Weighted cluster bounds for the Kondo lattice model on the sawtooth chain at n = 1

Spin-½ electrons move on an infinite one-dimensional lattice with sites A and B in each cell. Each site i also has a localized spin ½, labelled i′. Each cell's bonds, with the far end's cell offset in brackets, are of two types:
  α (base): A–A(1), with t = 1
  β (teeth): A–B, B–A(1), with t = 2
Coordination numbers are 4 for A, and 2 for B.

  H = −Σ_bonds t T_ij + Σ_sites J_K S_i·S_i′,

with T_ij = Σ_σ (c†_iσ c_jσ + h.c.), n_i = n_i↑ + n_i↓ and S_i the spin at i. Here J_K = −4. There is n = 1 electron per site, and e is the ground-state energy per site. How well do clusters of 2 to 5 sites, and stars, bound e from below?

Bounds are rounded outwards (lower ones down, upper ones up), and levels are rounded down unless marked “about”. Unless stated otherwise, gaps and percentages come from the printed numbers.

Single bonds. Sharing each site's terms equally among its bonds writes H as a sum of two-site operators h.
  α, 1 per cell (1 = A, 2 = A): h = −T_12 − (S_1·S_1′ + S_2·S_2′). With N = 0 to 4 electrons the lowest levels are 0, −1.25, −2.1237, −1.25 and 0.
  β, 2 per cell (1 = A, 2 = B): h = −2 T_12 − S_1·S_1′ − 2 S_2·S_2′. The levels are 0, −0.375 − 0.125√257 ≥ −2.3790, −4.1521, −0.375 − 0.125√257 ≥ −2.3790 and 0.
The minima add, so e ≥ [−2.1237 + 2 × (−4.1521)]/2 ≥ −5.2140.

Stars. Give each site its own terms and half of each of its bonds. Its neighbours then enter through a single orbital 2, with hopping ½√(Σt²).
  A: Σt² = 2 × 1² + 2 × 2², so h = −√2.5 T_12 − 4 S_1·S_1′, with lowest levels 0, −0.5 − 0.5√11 ≥ −2.1584, −1 − √6 ≥ −3.4495, −0.5 − 0.5√11 ≥ −2.1584 and 0 for N = 0 to 4.
  B: Σt² = 2 × 2², so h = −√2 T_12 − 4 S_1·S_1′, with lowest levels 0, −2, −3.1356, −2 and 0 for N = 0 to 4.
So e ≥ [−3.4495 − 3.1356]/2 ≥ −3.2926.

Upper bounds come from trial states. Uncorrelated sites, filled at random so as to minimize just the on-site terms, have energy −1. A Fermi sea among frozen local spins (hardly any net spin) gives e ≤ −2.8745. Matrix-product states of bond dimension 16, 40 and 100 give e ≤ −2.9572, −2.9649 and −2.9663. A gap is the distance from a lower bound to −2.9663, relative to the energy −1 + 2.9663 = 1.9663 gained over the uncorrelated sites.

Anderson's clusters. Averaging a ground state over the lattice's symmetries keeps its energy and gives equivalent terms equal means. So if a cluster operator h has the same total coefficient, for each type of term, as one cell of H − μ Σ n_i, then 2e − 2μ = ⟨h⟩, which is at least the lowest level λ of h over all sectors of particle number and Sᶻ. Each bound has its own best μ, and a cluster's means refer to a mixture of the lowest states of h with the right density. The table gives the lower bound on e when each total is shared equally, and when the shares are optimized. Sites are named by position, so B1 is site B of cell 1.
row | sites | shape | bonds | largest sector | equal weights | optimized | gap | seconds
(a) | A0 B0 A1 | triangle | 1α 2β | 56 | −3.2391 | −3.2391 | 14% | <0.1
(b) | A0 B0 A1 B1 | triangle, one dangling site | 1α 3β | 346 | −3.4318 | −3.1239 | 8.0% | 0.5
(c) | A0 B0 A1 B1 A2 | two triangles | 2α 4β | 2252 | −3.1293 | −3.0484 | 4.2% | 2
With equal weights (b) loses to some smaller cluster. Optimized, (b) with 4 sites beats every equal-weight row.

Number the sites as listed, from 1. Row (b) has bonds α 13, β 12 23 34. Its optimized weights, at μ = 1.14, round to
  h = −T_13 − 1.19 T_12 − 1.99 T_23 − 0.82 T_34 − 0.38 S_1·S_1′ − 3.62 S_3·S_3′ − 3.79 S_2·S_2′ − 0.21 S_4·S_4′ − 0.6 n_1 − 0.54 n_3 − 1.5 n_2 + 0.36 n_4.
With 0, 1, 2, … electrons the lowest levels are about 0.00, −4.66, −8.24, −8.486, −8.528, −8.45, −7.94, −6.75, −4.56. The proved minimum gives e ≥ [−8.5277 + 1.14 × 2]/2 ≥ −3.1239.

Row (c) has bonds α 13 35, β 12 23 34 45. In its certificate, at μ = 1.2, h is the sum over rows of the coefficient times the average of the operators.
operators | equal share | mean at equal shares (uncertified) | optimized coefficient, rounded
T_ij on β bonds, total −4:
  T_12, T_45 | 1/2 | 1.42 | −1.32
  T_23, T_34 | 1/2 | 1.14 | −2.68
S_i·S_i′ on A, total −4:
  S_1·S_1′, S_5·S_5′ | 2/3 | 0.15 | 0
  S_3·S_3′ | 1/3 | 0.12 | −4
n_i on A, total −1.2:
  n_1, n_5 | 2/3 | 1.01 | −0.67
  n_3 | 1/3 | 0.97 | −0.53
The terms that leave no choice add −(T_13 + T_35)/2 − 4(S_2·S_2′ + S_4·S_4′)/2 − 1.2(n_2 + n_4)/2.
The levels are about 0.00, −3.52, −6.10, −7.53, −8.494, −8.497, −8.489, −8.38, −7.99, −6.91, −4.80. The proved minimum gives e ≥ [−8.4972 + 1.2 × 2]/2 = −3.0486. A separate certificate, not shown, has less rounded coefficients, and its own minimum over all particle numbers gives −3.0484. Equal weights let ⟨T_12⟩ exceed ⟨T_23⟩ by 0.28, and the optimum brings both to about 1.22.

Reweighting (c) gains 0.0809, or 50% of its gap at equal weights. By the unrounded bounds of separate runs, reweighting only T_ij gives 28% of that gain, only S_i·S_i′ gives 7% and only n_i gives 1%. Reweighting all but T_ij gives 7%, all but S_i·S_i′ gives 34% and all but n_i gives 97%.

The gap 0.0821 of (c) splits among the terms of H by the difference of their uncertified means:
term | coefficient per site | mean in the bound | in the best trial state | part of the gap
T_ij on α bonds | −0.5 | 0.2899 | 0.4457 | −0.078
T_ij on β bonds | −2 | 1.2177 | 1.1577 | 0.120
S_i·S_i′ on A | −2 | 0.1232 | 0.1025 | 0.041
S_i·S_i′ on B | −2 | 0.1109 | 0.1115 | −0.001

Result: −3.0484 ≤ e ≤ −2.9663, a gap of 4.2%. The lower bound comes from the separate certificate for row (c). The best mean-field energy found, −2.8745, is too high by 0.0918 to 0.1739.